The saturation field of the Kondo lattice model on a two-dimensional net with four-rings, hexagons and three sites per cell

Spin-½ electrons move on an infinite two-dimensional lattice with sites A, B and C in each cell. Each site i also has a localized spin ½, labelled i′. Each cell's bonds, with the far end's cell offset in brackets, are of three types:
  α: A–B
  β: B–C, C–A(0,1)
  γ: A–A(1,0), B–B(1,0)
Coordination numbers are 4 for A and B, and 2 for C.

  H = −Σ_bonds t T_ij + Σ_sites J_K S_i·S_i′,

with T_ij = Σ_σ (c†_iσ c_jσ + h.c.) and S_i the spin at i. Here t = 1 and J_K = −4. There is n = 1 electron per site. A field adds −ω times the total Sᶻ. What is the least ω = ω_c at which the state with all spins up is a ground state?

Bounds are rounded outwards (lower ones down, upper ones up), and Lanczos's values of Δ up. Percentages come from the printed bounds.

A lower bound on ω_c. The polarized state cannot hop, and is an eigenstate of H with energy −1 per site. If one flipped spin changes H by Δ, a dilute gas of them wins for ω < −Δ. Apply 3 S⁻_A + S⁻_A′ − 3 S⁻_B − S⁻_B′ + S⁻_C, summed over the cells R with phase exp(ik·R) at k = (π, π). Lanczos's recursion from this state has the diagonal elements 6/7, 12566/4123, ≈1.0281, ≈2.9174, ≈1.1867 and squared couplings 2356/147, ≈13.999, ≈13.402, ≈10.799. Numbers marked ≈ are rounded from exact fractions, which the later steps use. Two vectors give Δ ≤ −2.1980, and further ones −3.5889, −4.2334 and −4.4898.
A larger basis has every configuration, up to translation, that H reaches in a few steps from a flip within one site. With 122 of them, the lowest Δ is about −2.047 at k = (0, 0), −2.265 at (0, π/2), −2.361 at (0, π), −4.099 at (2π/3, 2π/3), −4.379 at (π, 0), −4.476 at (π, π/2) and −4.548 at (π, π). At k = (π, π) the proved bounds are:
steps | configurations | ω_c is at least
1 | 16 | 2.3294
2 | 38 | 3.6846
3 | 74 | 4.2755
4 | 122 | 4.5479
6 | 254 | 4.8165
9 | 542 | 4.9708
11 | 794 | 5.0170
The flip can also fall apart. A hole at k = (π, π) changes H by at most −2.5615, and a distant down electron at k = (0, 0) by at most −2.5615, so ω_c ≥ 5.123, which is better.

An upper bound. Spread the terms of one cell of H − ωSᶻ over equivalent places in a cluster operator h, or in several (I, II, …). The whole is then a positive sum of symmetric copies of these, so if all spins up is lowest in each, it is an exact ground state. The table has the least ω for which this was proved, with each type of term's total shared equally and with the shares optimized. In equal sharing, each of several clusters counts once for every symmetric copy that it has per cell. The equivalent sites are A ~ B. Sites are named by position, so B10 is site B of cell (1,0).
row | sites | bonds | equal weights | optimized | excess over 5.123 | seconds
(a) | A00 B00; B00 C00; A00 A10 | 1α; 1β; 1γ | 6.247 | 5.381 | 5.0% | 0.3
(b) | A00 B00 A10; B00 C00 A01 | 1α 1γ; 2β | 6.041 | 5.299 | 3.4% | 0.4
(c) | A01 C10 A11; A00 B00 C00 | 1β 1γ; 1α 1β | 5.430 | 5.344 | 4.3% | 0.3
(d) | A00 B00 C00 B10 | 1α 1β 1γ | 6.483 | 5.280 | 3.1% | 0.8

Row (a), with sites numbered from 1 as listed, has bonds α 12 in I, β 12 in II and γ 12 in III. At ω = 5.39, take
  h on I = −T_12 − 2.776(S_1·S_1′ + S_2·S_2′)/2 − 2.809(Sᶻ_1 + Sᶻ_2)/2 − 3.746(Sᶻ_1′ + Sᶻ_2′)/2.
  h on II = −2 T_12 − 4 S_2·S_2′ − 2.212 Sᶻ_1 − 0.005 Sᶻ_1′ − 5.39 Sᶻ_2 − 5.39 Sᶻ_2′.
  h on III = −2 T_12 − 5.224(S_1·S_1′ + S_2·S_2′)/2 − 5.759(Sᶻ_1 + Sᶻ_2)/2 − 7.029(Sᶻ_1′ + Sᶻ_2′)/2.
All spins up has −3.9715, −7.4985 and −7.7. With Sᶻ lower by ½, 1, 3/2, … the lowest levels exceed that by about 0.05, 0.002, 1.71, 1.76, 3.44, 3.70, 5.20, 6.56 on I; 0.02, 0.005, 0.02, 0.01, 4.47, 5.76, 9.57, 13.00 on II; 0.09, 0.005, 3.34, 3.31, 6.65, 6.97, 10.00, 12.79 on III. So ω_c ≤ 5.39. The table's 5.381 has a separate certificate, not shown, with less rounded coefficients.

Row (b) has bonds α 12, γ 13 in I and β 12 23 in II. At ω = 5.31, take
  h on I = −T_12 − 2 T_13 − 5.428 S_1·S_1′ − 0.108 S_2·S_2′ − 2.464 S_3·S_3′ − 3.677 Sᶻ_1 − 1.841 Sᶻ_2 − 2.883 Sᶻ_3 − 7.203 Sᶻ_1′ − 0.151 Sᶻ_2′ − 3.263 Sᶻ_3′.
  h on II = −2(T_12 + T_23)/2 − 4 S_2·S_2′ − 2.219(Sᶻ_1 + Sᶻ_3)/2 − 0.003(Sᶻ_1′ + Sᶻ_3′)/2 − 5.31 Sᶻ_2 − 5.31 Sᶻ_2′.
All spins up has −11.509 and −7.421. The levels exceed that by about 0.06, 0.007, 0.24, 0.18, 1.34, 2.42, 4.47, 5.37, 9.65, 12.15, 16.11, 19.02 on I; 0.007, 0.002, 0.008, 0.003, 0.01, 0.006, 0.56, 1.12, 5.13, 6.77, 10.22, 12.84 on II. So ω_c ≤ 5.31. The table's 5.299 has a separate certificate.

Row (d) has bonds α 12, β 23, γ 24. At ω = 5.28, take
  h = −T_12 − 2 T_23 − 2 T_24 − 0.141 S_1·S_1′ − 5.637 S_2·S_2′ − 2.222 S_4·S_4′ − 4 S_3·S_3′ − 1.836 Sᶻ_1 − 5.753 Sᶻ_2 − 2.971 Sᶻ_4 − 0.186 Sᶻ_1′ − 7.426 Sᶻ_2′ − 2.948 Sᶻ_4′ − 5.28 Sᶻ_3 − 5.28 Sᶻ_3′.
All spins up has −18.84. The levels exceed that by about 0.05, 0.00008, 0.28, 0.21, 1.35, 2.42, 4.25, 5.18, 7.84, 9.77, 13.25, 14.73, 20.44, 22.36, 27.30, 31.68. So ω_c ≤ 5.28.

Row (d) is best, and equal weights reach only 5.43. Result: 5.123 ≤ ω_c ≤ 5.28. So no larger complex can lie more than 0.157 per flip below the best of the trial states. The upper bound comes from row (d), as worked above.